Temple's bound for BeHeH₄⁹⁺ as a piece of the triangular lattice

Nuclei 1–6, of charges 1, 1, 4, 2, 1, 1, are fixed in the xy plane at (0,2), (1,1), (3,1), (4,0), (4,2) and (6,2), with x in units of 0.4 and y in units of 0.4√3. An electron in ℝ³, at distances r₁, …, r₆ from them, has H = −½Δ − 1/r₁ − 1/r₂ − 4/r₃ − 2/r₄ − 1/r₅ − 1/r₆ in atomic units. We enclose its ground energy E from a trial function's mean ⟨H⟩ and variance σ².

Bounds are rounded outwards (lower ones down, upper ones up), and gaps come from the printed numbers. Each basis's ⟨H⟩ and Eckart's numerator are rounded up, and ρ and Eckart's denominator down.

The point group is Cs, and no two sites are equivalent. The distances, which the sums use unrounded, are
site | to 1 | to 2 | to 3 | to 4 | to 5 | to 6 | others' charge/distance, summed | ⟨H⟩ in its 1s orbital
1 | 0 | 0.8 | 1.39 | 2.12 | 1.6 | 2.4 | 6.12 | −5.62
2 | 0.8 | 0 | 0.8 | 1.39 | 1.39 | 2.12 | 8.89 | −6.77
3 | 1.39 | 0.8 | 0 | 0.8 | 0.8 | 1.39 | 6.44 | −14.4
4 | 2.12 | 1.39 | 0.8 | 0 | 1.39 | 1.6 | 7.54 | −8.98
5 | 1.6 | 1.39 | 0.8 | 1.39 | 0 | 0.8 | 9.04 | −6.88
6 | 2.4 | 2.12 | 1.39 | 1.6 | 0.8 | 0 | 6.28 | −5.73

The ground state has no node, so the group leaves it unchanged, and all trial functions below are invariant too. If ρ is at most the next level of that symmetry, then ⟨(H−E)(H−ρ)⟩ ≥ 0, so E ≥ ⟨H⟩ − σ²/(ρ − ⟨H⟩) once ⟨H⟩ < ρ. Birman–Schwinger with N Sturmian shells on each of the 6 sites and a bounded tail certifies these floors under the first three such levels:
N | lowest | second | third | time
2 | −18.3 | −11.5 | −9.52 | 30 ms
4 | −15.3 | −8.89 | −7.93 | 40 ms
6 | −14.8 | −8.56 | −7.80 | 0.1 s
8 | −14.6 | −8.49 | −7.79 | 0.5 s
10 | −14.53 | −8.467 | −7.778 | 1.9 s
So take ρ = −8.47.

As a first trial function u, add up
4e^(−2r₃²) + 10e^(−15r₃²);
e^(−15r₄²).
With T = −½Δ and V = T − H, normalized u has ⟨T⟩ = 6.82, ⟨V⟩ = 20.83, ‖Tu‖² = 158.8, 2⟨Tu,Vu⟩ = 501.2 and ⟨V²⟩ = 614.7. So ⟨H⟩ is in [−14.02, −14.01] and σ² = ‖Hu‖² − ⟨H⟩² ≈ 158.8 − 501.2 + 614.7 − 196.4, from unrounded integrals, is at most 75.9, which gives E ≥ −14.02 − 75.9/5.54 ≥ −27.8.

Now give each site Gaussians with exponents 0.4×2.5ʲ, j = 0–31 for s, 1–10 for p, 1–6 for d and 2–4 for f, and keep their combinations of that symmetry; the interval integrals take 16 s. Temple uses the Ritz vector, and Lehmann's bound is Temple's maximized over the basis, which grows in j or in angular momentum, whichever gives the smaller σ². The split is the percentage of σ² within 0.03 of a site, from 0.03 to 0.3, and beyond 0.3 (uncertified).
basis | size | ⟨H⟩ | σ² ≤ | split | Temple | Lehmann | its gap/(−E)
s, j≤3 | 24 | −13.76 | 66.7 | 40/53/7 | −26.4 | −19.5 | 40%
s, j≤6 | 42 | −14.42 | 46.6 | 88/12/<1 | −22.3 | −17.9 | 24%
s, j≤10 | 66 | −14.44 | 9.45 | 97/1/2 | −16.1 | −15.7 | 8.7%
s, j≤15 | 96 | −14.445 | 1.20 | 80/7/13 | −14.65 | −14.64 | 1.3%
s, j≤20 | 126 | −14.4459 | 0.336 | 31/25/44 | −14.503 | −14.495 | 0.34%
sp, j≤20 | 246 | −14.4559 | 0.161 | 64/10/26 | −14.483 | −14.480 | 0.17%
sp, j≤25 | 276 | −14.45591 | 0.0715 | 20/23/57 | −14.4679 | −14.4653 | 0.065%
spd, j≤25 | 384 | −14.45734 | 0.0142 | 71/9/20 | −14.4598 | −14.4596 | 0.016%
spd, j≤31 | 420 | −14.457340 | 0.00511 | 20/24/56 | −14.45820 | −14.45801 | 0.0046%
spdf, j≤31 | 492 | −14.457379 | 0.00152 | 44/16/40 | −14.45764 | −14.45762 | 0.0017%
In the last row Temple's bound is 0.00152/5.99 ≈ 0.00025 under ⟨H⟩, and beats the Sturmian floor −14.53.

Raising the top exponent from 3815 to 372529 divides σ² by 7.9 and lifts Temple's bound by 1.5, while the unrounded ⟨H⟩ moves by 9×10⁻⁵. A missing cusp costs variance in proportion to (charge × ψ)² at the site. The best ψ has |ψ| = 0.020 at {1}, |ψ| = 0.24 at {2}, |ψ| = 4.5 at {3}, |ψ| = 0.43 at {4}, |ψ| = 0.25 at {5} and |ψ| = 0.023 at {6}, which, counting every site, predicts shares of <1%, <1%, 100%, <1%, <1% and <1%; within 0.03 of the sites, the row s, j≤10 has <1%, <1%, 100%, <1%, <1% and <1%. In the row s, j≤3, Lehmann's vector cuts Temple's error, measured from −14.457379, 2.4-fold although only 59% of it is the wanted state; 5% is the last row's second Ritz state, at −8.44.

Leaving out some of the 492 functions moves the two unrounded bounds as follows:
left out | ⟨H⟩ rises by | Lehmann falls by
j>10 | 9.1×10⁻⁵ | 0.86
exponents up to 1 | 0.00039 | 0.00068
p | 0.00099 | 0.0038
d | 0.0010 | 0.0049
f | 4.0×10⁻⁵ | 0.00040
those on {1} | 5.7×10⁻⁶ | 4.7×10⁻⁵
those on {2} | 0.00066 | 0.0035
those on {3} | 1.4 | 2.1
those on {4} | 0.0063 | 0.0051
those on {5} | 0.00072 | 0.0046
those on {6} | 7.0×10⁻⁶ | 6.7×10⁻⁵

With ρ = −11.5 from N = 2, Temple's last gap would be 0.00051 in place of 0.00025. Lehmann's method with two levels under ρ = −7.78 gives E ≥ −14.45759. Its floor for the second level of this symmetry, with the second Ritz value, puts that level in [−8.4462, −8.4449], which is [6.0111, 6.0127] above E. By Eckart's inequality, at most (⟨H⟩ − E)/(ρ − E) ≤ 0.00022/5.98 ≤ 3.7×10⁻⁵ of the last Ritz vector's squared norm lies outside the true state. Altogether −14.45759 ≤ E ≤ −14.457379.